A lower bound worked in full for the cyclopentaphosphide ion (P₅⁻), (4e, 4o)

The model geometry is planar D5h, with these bond lengths in Å: P1–P2, P1–P5, P2–P3, P3–P4, P4–P5 2.09. H is the Coulomb Hamiltonian of 4 electrons in the 4 natural orbitals of a ¹A₁ CASSCF/cc-pVDZ solution, with 36 inner orbitals (17 a₁, 2 a₂, 4 b₁, 13 b₂) kept full.

Orbitals (C2v labels; main atomic weights):
1 (a₂): π(P2–P3, P4–P5); P2/P5 3p 70%, P3/P4 3p 29%
2 (b₁): π(P1–P2, P1–P5); P1 3p 57%, P2/P5 3p 31%
3 (b₁): π*(P1–P2, P1–P5); P2/P5 3p 51%, P1 3p 41%
4 (a₂): π*(P–P); P3/P4 3p 64%, P2/P5 3p 28%

With E_pq = Σ_σ a†_pσ a_qσ, and leaving out the constant energy of the nuclei and inner orbitals, H = Σ h_pq E_pq + ½ Σ (pq|rs)(E_pq E_rs − δ_qr E_ps). The integrals below, rounded to whole millihartrees (mEh), define this finite model, whose lower bounds say nothing about the continuum. Those not related to them by permutation symmetry are zero.
h₁₁ = −800, h₂₂ = −869, h₃₃ = −669, h₄₄ = −583, h₁₄ = −58, h₂₃ = −42
(11|11) = 250, (22|22) = 290, (33|33) = 271, (44|44) = 249, (11|22) = 220, (11|33) = 230, (11|44) = 237, (22|33) = 272, (22|44) = 210, (33|44) = 213
(12|12) = 29, (13|13) = 46, (14|14) = 51, (23|23) = 63, (24|24) = 33, (34|34) = 26
(11|14) = 11, (11|23) = −22, (12|13) = −33, (12|24) = 24, (12|34) = −21, (13|24) = −29, (13|34) = 30, (14|22) = 34, (14|23) = 7, (14|33) = 35, (14|44) = −13, (22|23) = 50, (23|33) = 32, (23|44) = −21, (24|34) = −26

Enclose its lowest singlet energy E by a trial state and a certificate short enough to check.

Energy bounds are rounded outwards (lower ones down, upper ones up), and floors on eigenvalues and the certificate's constant are rounded down. Gaps come from the printed energies.

The determinant Φ with occupations |2200⟩ has E₀ = 2h₁₁ + 2h₂₂ + (11|11) + (22|22) + 4(11|22) − 2(12|12) = −1976. These orthogonal functions have its spin:
E₃₂²Φ/2, with coupling to Φ (23|23) = 63, lies −2h₂₂ + 2h₃₃ − (22|22) + (33|33) − 4(11|22) + 4(11|33) + 2(12|12) − 2(13|13) = 387 above it
E₃₁E₄₂Φ, with squared norm 4 and coupling to Φ 4(13|24) − 2(14|23) = −130
E₄₁²Φ/2, with coupling to Φ (14|14) = 51
E₃₁²Φ/2, with coupling to Φ (13|13) = 46
E₃₁²E₄₂²Φ/4, with coupling to Φ 0
On Φ and these, H − E₀ has the lower triangle [0; 63, 387; −130, 28, 1726; 51, 0, 28, 385; 46, 29, −74, 26, 423; 0, 51, −130, 63, 33, 792]. The coefficients 1, −0.16, 0.07, −0.13, −0.07, 0.03 give E ≤ −1976 − 31.3578/1.0679 ≤ −2005.36. Full CI, which is numerically exact, gives E ≤ −2006.487, so the correlation energy E₀ − E is 30.487 mEh.

On 4 electrons, H is a sum over pairs of K = (h + h′)/3 + v, where h and h′ act on the pair's two electrons and v is their repulsion. A singlet has on average 3 singlet and 3 triplet pairs. Each costs at least K's lowest eigenvalue for its spin (the D condition). The normalized pair 11 has 2×(−800)/3 + 250 = −283.3, and 12 has (−800 − 869)/3 + 220 ± 29. Here are K's blocks, as rounded lower triangles, each with a floor on its eigenvalues that was proved by exact elimination.
Singlet 11, 14, 22, 23, 33, 44: [−283.3; −11.8, −173.0; 29.0, 33.9, −289.3; −46.7, −50.0, 50.9, −177.7; 46.0, 42.4, 63.0, 25.5, −175.0; 51.0, −45.7, 33.0, −36.8, 26.0, −139.7] ≥ −361.0
Singlet 12, 13, 24, 34: [−307.3; −69.0, −213.7; 38.7, −14.0, −241.0; −22.0, 45.7, −61.0, −178.3] ≥ −352.9
Triplet 12, 13, 24, 34: [−365.3; −3.0, −305.7; 9.3, −28.0, −307.0; −36.0, 14.3, −9.0, −230.3] ≥ −375.3
Triplet 14, 23: [−275.0; 8.0, −303.7] ≥ −305.8
So E ≥ −3×361.0 − 3×375.3 = −2208.9, a gap of 664% of the correlation energy.

Holes give the Q condition. The full shell has the Fock elements F₁₁ = −800 + 250 + 2×220 − 29 + 2×230 − 46 + 2×237 − 51 = 698, F₂₂ = −869 + 290 + 2×220 − 29 + 2×272 − 63 + 2×210 − 33 = 700, F₃₃ = −669 + 271 + 2×230 − 46 + 2×272 − 63 + 2×213 − 26 = 897, F₄₄ = −583 + 249 + 2×237 − 51 + 2×210 − 33 + 2×213 − 26 = 876, F₁₄ = 24 and F₂₃ = 13, and the energy tr(h + F) = 250. Its 4 holes have −F for h and the same repulsion, and form 3 singlet and 3 triplet pairs.
Singlet 11, 14, 22, 23, 33, 44: [−215.3; 4.2, −236.7; 29.0, 33.9, −176.7; −46.7, −50.0, 64.6, −197.3; 46.0, 42.4, 63.0, 39.1, −327.0; 51.0, −29.7, 33.0, −36.8, 26.0, −335.0] ≥ −401.3
Singlet 12, 13, 24, 34: [−217.0; −59.3, −255.7; 50.0, −14.0, −282.3; −22.0, 57.0, −51.3, −352.0] ≥ −396.5
Triplet 12, 13, 24, 34: [−275.0; 6.7, −347.7; −2.0, −28.0, −348.3; −36.0, 3.0, 0.7, −404.0] ≥ −413.8
Triplet 14, 23: [−338.7; 8.0, −323.3] ≥ −342.2
So E ≥ 250 − 3×401.3 − 3×413.8 = −2195.3, a gap of 619%.

Subtracting squares first does better. Let γ_pq = ⟨E_pq⟩ and Γ_pq,rs = Σ_στ ⟨a†_pσ a†_qτ a_sτ a_rσ⟩ = Γ_qp,sr = Γ_rs,pq in a real state, so that ⟨H⟩ = Σ h_pq γ_pq + ½ Σ (pr|qs) Γ_pq,rs. ‖B‖² is ⟨B†B⟩ summed over any spin components, and P†_pq = a†_p↑a†_q↓ + a†_q↑a†_p↓ (one term if p = q).
s₁ = ‖P†₁₁ − 0.73P†₂₃ + 0.17P†₄₄ + 0.06P†₃₃‖² = 2.0983 − γ₁₁ − 0.5329γ₂₂ − 0.5365γ₃₃ − 0.0289γ₄₄ + 0.0876γ₂₃ + 0.5Γ₁₁,₁₁ + 0.5329Γ₂₃,₂₃ + 0.5329Γ₂₃,₃₂ + 0.0018Γ₃₃,₃₃ + 0.01445Γ₄₄,₄₄ − 1.46Γ₁₁,₂₃ + 0.06Γ₁₁,₃₃ + 0.17Γ₁₁,₄₄ − 0.0876Γ₂₃,₃₃ − 0.2482Γ₂₃,₄₄ + 0.0102Γ₃₃,₄₄
s₂ = ‖P†₁₂ − 0.86P†₁₃ + 0.56P†₂₄ − 0.18P†₃₄‖² = 4.1712 − 1.7396γ₁₁ − 1.3136γ₂₂ − 0.772γ₃₃ − 0.346γ₄₄ − 1.4296γ₁₄ + 1.9216γ₂₃ + Γ₁₂,₁₂ + Γ₁₂,₂₁ + 0.7396Γ₁₃,₁₃ + 0.7396Γ₁₃,₃₁ + 0.3136Γ₂₄,₂₄ + 0.3136Γ₂₄,₄₂ + 0.0324Γ₃₄,₃₄ + 0.0324Γ₃₄,₄₃ − 1.72Γ₁₂,₁₃ + 1.12Γ₁₂,₂₄ − 1.72Γ₁₂,₃₁ − 0.36Γ₁₂,₃₄ + 1.12Γ₁₂,₄₂ − 0.36Γ₁₂,₄₃ − 0.9632Γ₁₃,₂₄ + 0.3096Γ₁₃,₃₄ − 0.9632Γ₁₃,₄₂ + 0.3096Γ₁₃,₄₃ − 0.2016Γ₂₄,₃₄ − 0.2016Γ₂₄,₄₃
s₃ = ‖P†₂₂ + 0.76P†₂₃ + 0.18P†₃₃‖² = 2.1876 − 1.5776γ₂₂ − 0.61γ₃₃ − 1.7936γ₂₃ + 0.5Γ₂₂,₂₂ + 0.5776Γ₂₃,₂₃ + 0.5776Γ₂₃,₃₂ + 0.0162Γ₃₃,₃₃ + 1.52Γ₂₂,₂₃ + 0.18Γ₂₂,₃₃ + 0.2736Γ₂₃,₃₃
s₄ = ‖P†₁₁ + P†₂₂ + 0.24P†₃₃ + 0.18P†₄₄‖² = 2.09 − γ₁₁ − γ₂₂ − 0.0576γ₃₃ − 0.0324γ₄₄ + 0.5Γ₁₁,₁₁ + 0.5Γ₂₂,₂₂ + 0.0288Γ₃₃,₃₃ + 0.0162Γ₄₄,₄₄ + Γ₁₁,₂₂ + 0.24Γ₁₁,₃₃ + 0.18Γ₁₁,₄₄ + 0.24Γ₂₂,₃₃ + 0.18Γ₂₂,₄₄ + 0.0432Γ₃₃,₄₄
s₅ = ‖P†₂₂ + 0.51P†₁₄ + 0.17P†₃₃‖² = 1.5491 − 0.2601γ₁₁ − γ₂₂ − 0.0289γ₃₃ − 0.2601γ₄₄ + 0.2601Γ₁₄,₁₄ + 0.2601Γ₁₄,₄₁ + 0.5Γ₂₂,₂₂ + 0.01445Γ₃₃,₃₃ + 1.02Γ₁₄,₂₂ + 0.1734Γ₁₄,₃₃ + 0.17Γ₂₂,₃₃
s₆ = ‖E₂₃ + 0.98E₁₄ + 0.28E₃₂ + 0.26E₄₁‖² = 0.0676γ₁₁ + 0.0784γ₂₂ + γ₃₃ + 0.9604γ₄₄ + 1.028Γ₁₄,₄₁ + 1.0784Γ₂₃,₃₂ + 0.5096Γ₁₁,₄₄ + 1.0688Γ₁₂,₄₃ + 2.1056Γ₁₃,₄₂ + 0.56Γ₂₂,₃₃
s₇ = ‖E₁₃ − 0.97E₂₄ + 0.29E₃₁ − 0.26E₄₂‖² = 0.0841γ₁₁ + 0.0676γ₂₂ + γ₃₃ + 0.9409γ₄₄ + 1.0841Γ₁₃,₃₁ + 1.0085Γ₂₄,₄₂ + 0.58Γ₁₁,₃₃ − 1.0826Γ₁₂,₃₄ − 2.0908Γ₁₄,₃₂ + 0.5044Γ₂₂,₄₄
s₈ = ‖E₂₁ + 0.87E₃₄ − 0.87E₄₃ − 0.74E₁₂‖² = γ₁₁ + 0.5476γ₂₂ + 0.7569γ₃₃ + 0.7569γ₄₄ + 1.5476Γ₁₂,₂₁ + 1.5138Γ₃₄,₄₃ − 1.48Γ₁₁,₂₂ + 3.0276Γ₁₃,₂₄ − 3.0276Γ₁₄,₂₃ − 1.5138Γ₃₃,₄₄

In ⟨H⟩ − 42s₁ − 35.4s₂ − 47.1s₃ − 42s₄ − 39.1s₅ − 34s₆ − 32s₇ − 11s₈, these coefficients change:
constant: −2.0983×42 − 4.1712×35.4 − 2.1876×47.1 − 2.09×42 − 1.5491×39.1 ≥ −487.18
γ₁₁: −800 + 42 + 1.7396×35.4 + 42 + 0.2601×39.1 − 0.0676×34 − 0.0841×32 − 11 ≈ −660.24
γ₂₂: −869 + 0.5329×42 + 1.3136×35.4 + 1.5776×47.1 + 42 + 39.1 − 0.0784×34 − 0.0676×32 − 0.5476×11 ≈ −655.56
γ₃₃: −669 + 0.5365×42 + 0.772×35.4 + 0.61×47.1 + 0.0576×42 + 0.0289×39.1 − 34 − 32 − 0.7569×11 ≈ −661.18
γ₄₄: −583 + 0.0289×42 + 0.346×35.4 + 0.0324×42 + 0.2601×39.1 − 0.9604×34 − 0.9409×32 − 0.7569×11 ≈ −629.1
γ₁₄: −116 + 1.4296×35.4 ≈ −65.39
γ₂₃: −84 − 0.0876×42 − 1.9216×35.4 + 1.7936×47.1 ≈ −71.23
Γ₁₁,₁₁: 125 − 0.5×42 − 0.5×42 = 83
Γ₁₂,₁₂: 220 − 35.4 = 184.6
Γ₁₂,₂₁: 29 − 35.4 − 1.5476×11 ≈ −23.42
Γ₁₃,₁₃: 230 − 0.7396×35.4 ≈ 203.82
Γ₁₃,₃₁: 46 − 0.7396×35.4 − 1.0841×32 ≈ −14.87
Γ₁₄,₁₄: 237 − 0.2601×39.1 ≈ 226.83
Γ₁₄,₄₁: 51 − 0.2601×39.1 − 1.028×34 ≈ 5.88
Γ₂₂,₂₂: 145 − 0.5×47.1 − 0.5×42 − 0.5×39.1 = 80.9
Γ₂₃,₂₃: 272 − 0.5329×42 − 0.5776×47.1 ≈ 222.41
Γ₂₃,₃₂: 63 − 0.5329×42 − 0.5776×47.1 − 1.0784×34 ≈ −23.25
Γ₂₄,₂₄: 210 − 0.3136×35.4 ≈ 198.9
Γ₂₄,₄₂: 33 − 0.3136×35.4 − 1.0085×32 ≈ −10.37
Γ₃₃,₃₃: 135.5 − 0.0018×42 − 0.0162×47.1 − 0.0288×42 − 0.01445×39.1 ≈ 132.89
Γ₃₄,₃₄: 213 − 0.0324×35.4 ≈ 211.85
Γ₃₄,₄₃: 26 − 0.0324×35.4 − 1.5138×11 ≈ 8.2
Γ₄₄,₄₄: 124.5 − 0.01445×42 − 0.0162×42 ≈ 123.21
Γ₁₁,₂₂: 29 − 42 + 1.48×11 = 3.28
Γ₁₁,₂₃: −66 + 1.46×42 = −4.68
Γ₁₁,₃₃: 46 − 0.06×42 − 0.24×42 − 0.58×32 = 14.84
Γ₁₁,₄₄: 51 − 0.17×42 − 0.18×42 − 0.5096×34 ≈ 18.97
Γ₁₂,₁₃: −44 + 1.72×35.4 ≈ 16.89
Γ₁₂,₂₄: 48 − 1.12×35.4 ≈ 8.35
Γ₁₂,₃₁: −66 + 1.72×35.4 ≈ −5.11
Γ₁₂,₃₄: −58 + 0.36×35.4 + 1.0826×32 ≈ −10.61
Γ₁₂,₄₂: 68 − 1.12×35.4 ≈ 28.35
Γ₁₂,₄₃: 14 + 0.36×35.4 − 1.0688×34 ≈ −9.6
Γ₁₃,₂₄: −42 + 0.9632×35.4 − 3.0276×11 ≈ −41.21
Γ₁₃,₃₄: 60 − 0.3096×35.4 ≈ 49.04
Γ₁₃,₄₂: 14 + 0.9632×35.4 − 2.1056×34 ≈ −23.49
Γ₁₃,₄₃: 70 − 0.3096×35.4 ≈ 59.04
Γ₁₄,₂₂: 48 − 1.02×39.1 ≈ 8.12
Γ₁₄,₂₃: −42 + 3.0276×11 ≈ −8.7
Γ₁₄,₃₂: −58 + 2.0908×32 ≈ 8.91
Γ₁₄,₃₃: 60 − 0.1734×39.1 ≈ 53.22
Γ₂₂,₂₃: 100 − 1.52×47.1 ≈ 28.41
Γ₂₂,₃₃: 63 − 0.18×47.1 − 0.24×42 − 0.17×39.1 − 0.56×34 ≈ 18.76
Γ₂₂,₄₄: 33 − 0.18×42 − 0.5044×32 ≈ 9.3
Γ₂₃,₃₃: 64 + 0.0876×42 − 0.2736×47.1 ≈ 54.79
Γ₂₃,₄₄: −52 + 0.2482×42 ≈ −41.58
Γ₂₄,₃₄: −42 + 0.2016×35.4 ≈ −34.86
Γ₂₄,₄₃: −52 + 0.2016×35.4 ≈ −44.86
Γ₃₃,₄₄: 26 − 0.0102×42 − 0.0432×42 + 1.5138×11 ≈ 40.41
Sharing each, unrounded, among its equal moments gives new integrals, and a new K.
Singlet 11, 14, 22, 23, 33, 44: [−274.16; 0.14, −197.07; 3.28, 5.74, −275.24; −3.31, 0.10, 3.30, −239.76; 14.84, 37.63, 18.76, 21.96, −175.02; 18.97, −33.80, 9.30, −29.40, 40.41, −172.97] ≥ −279.10
Singlet 12, 13, 24, 34: [−277.42; −5.98, −251.53; 7.45, −32.35, −239.69; −10.10, 43.14, −51.73, −210.04] ≥ −279.10
Triplet 12, 13, 24, 34: [−230.58; −0.87, −221.78; 0.90, −8.86, −218.95; −0.51, 5.90, −6.87, −226.44] ≥ −230.75
Triplet 14, 23: [−208.83; −8.80, −193.25] ≥ −212.80
So E ≥ −487.18 − 3×279.10 − 3×230.75 = −2016.73, a gap of 34%, and with the short trial state −2016.73 ≤ E ≤ −2005.36.

What each square buys, with the weights optimized afresh each time:
square | E ≥ with those up to it | E ≥ with all but it
s₁ | −2169.9 | −2046.7
s₂ | −2138.7 | −2102.3
s₃ | −2098.7 | −2083.7
s₄ | −2085.2 | −2062.0
s₅ | −2071.1 | −2039.2
s₆ | −2061.6 | −2061.2
s₇ | −2036.6 | −2059.5
s₈ | −2015.4 | −2036.6

A semidefinite program over all squares of aa, a†a† and a†a (DQG) certifies −2007.638 (a gap of 3.8%, in 0.06 s). Adding T1 and T2′, the sums of two squares of cubic operators whose three-electron terms cancel, gives −2006.490 (a gap of 0.0098%, in 0.2 s).